How low can the lattice energy of rigid-ion CeBr₄ be, over all crystal structures?

Ions are modelled as classical hard spheres with central point charges: Ce⁴⁺ of radius 0.95 Å and Br⁻ of radius 1.95 Å. Two ions that don't overlap have the energy Z_i Z_j/r, with r in Å, so the unit is e²/(4πε₀ Å), about 14.4 eV. The radii only define a model, which needn't reproduce a real compound. Bound E₀, the infimum of the Ewald energy per formula unit over all periodic arrangements with the composition CeBr₄, at any density and with any cell.

Bounds are rounded outwards (lower ones down, upper ones up). Gaps and the bounds on M come from the printed energy bounds.

Onsager spreads each charge over its ion's surface. By Newton's theorem no pair energy changes, and the total with the self-energies Z²/(2R) is a nonnegative field energy. So E₀ ≥ −(16/0.95 + 4/1.95)/2 ≈ −(16.8421 + 2.0513)/2 ≥ −9.45. Shells of like sign may overlap, since that only lowers their repulsion. So the cations' shells can grow by δ if the anions' shrink by δ. The best δ solves 16/(0.95 + δ)² = 4/(1.95 − δ)², and δ = 0.98 gives E₀ ≥ −(16/1.93 + 4/0.97)/2 ≈ −(8.2902 + 4.1237)/2 ≥ −6.21.

The contact distances are Ce–Ce 1.9, Ce–Br 2.9, Br–Br 3.9, and the radius ratio is 0.49. Each structure type (or its antitype) below has its free parameters tuned within a range and is shrunk until ions touch. Only the nearest shells are listed.
type | Br around Ce | touching, to 0.5% | volume (Å³) | E, at most
SnF₄ (c/a = 1.9) | 6 at 2.90, 8 at 4.87 | Ce–Br, Br–Br | 186 | −4.794
SiF₄ | 4 at 2.90, 4 at 3.75 | Ce–Br, Br–Br | 227 | −4.603
The first is I4/mmm with a = 5.803 and c/a = 1.9, Ce at (0, 0, 0), Br at (0, 1/2, 0) and (0, 0, 0.263).
The SnF₄ type lies 1.416 above the better smearing bound. No shells overlap in it, so all of that is field energy.

More generally, replace each pair energy by a smooth h_ij(r) that is no larger beyond contact. If the matrix of Fourier transforms ĥ_ij(k) is positive semidefinite, the sum of h over all pairs and self-pairs is a sum of squares over k, so E₀ ≥ −[h_CeCe(0) + 4h_BrBr(0)]/2. A semidefinite program takes h_ij as a Gaussian-smoothed pair energy plus a polynomial in r² times a Gaussian, and interval arithmetic verifies it. Its dual is the relaxed optimum, a set of neighbour shells (uncertified, and counted only above 0.02 neighbours) that no crystal need have. Gaps are relative to the best lattice energy found.
method | Br touching Ce | h_CeCe(0), h_BrBr(0) | lower bound | gap | seconds (per Gaussian width)
ionic radii | – | 16.842, 0.513 | −9.45 | 97% | –
shifted radii | – | 8.290, 1.031 | −6.21 | 30% | –
degree 3 | 7.89 | 6.0099, 1.0583 | −5.122 | 6.8% | 0.6
degree 7 | 7.48 | 6.060, 1.005 | −5.040 | 5.1% | 0.7
degree 15 | 7.43 | 6.040, 1.006 | −5.032 | 5.0% | 2.0
degree 23 | 7.43 | 6.039, 1.006 | −5.032 | 5.0% | 2.7
So −5.032 ≤ E₀ ≤ −4.794.

nearest shells | relaxed optimum | SnF₄ type
Ce around Ce | 6.77 at 5.88, 9.76 at 7.41 | 4 at 5.80, 8 at 6.87
Br around Ce | 7.43 at 2.90, 29 at 5.91 | 6 at 2.90, 8 at 4.87
Br around Br | 11.6 at 3.90, 16.1 at 5.98 | 4 at 3.91, 8 at 4.10–4.11
Without the hard cores between like charges, the bound falls to −5.604, and the optimum has Br–Br pairs at 2.54.

Write E = −4M/2.9, so that M is the Madelung constant at the contact distance. The SnF₄ type has M ≥ 3.475, and no arrangement of these ions has M > 3.649.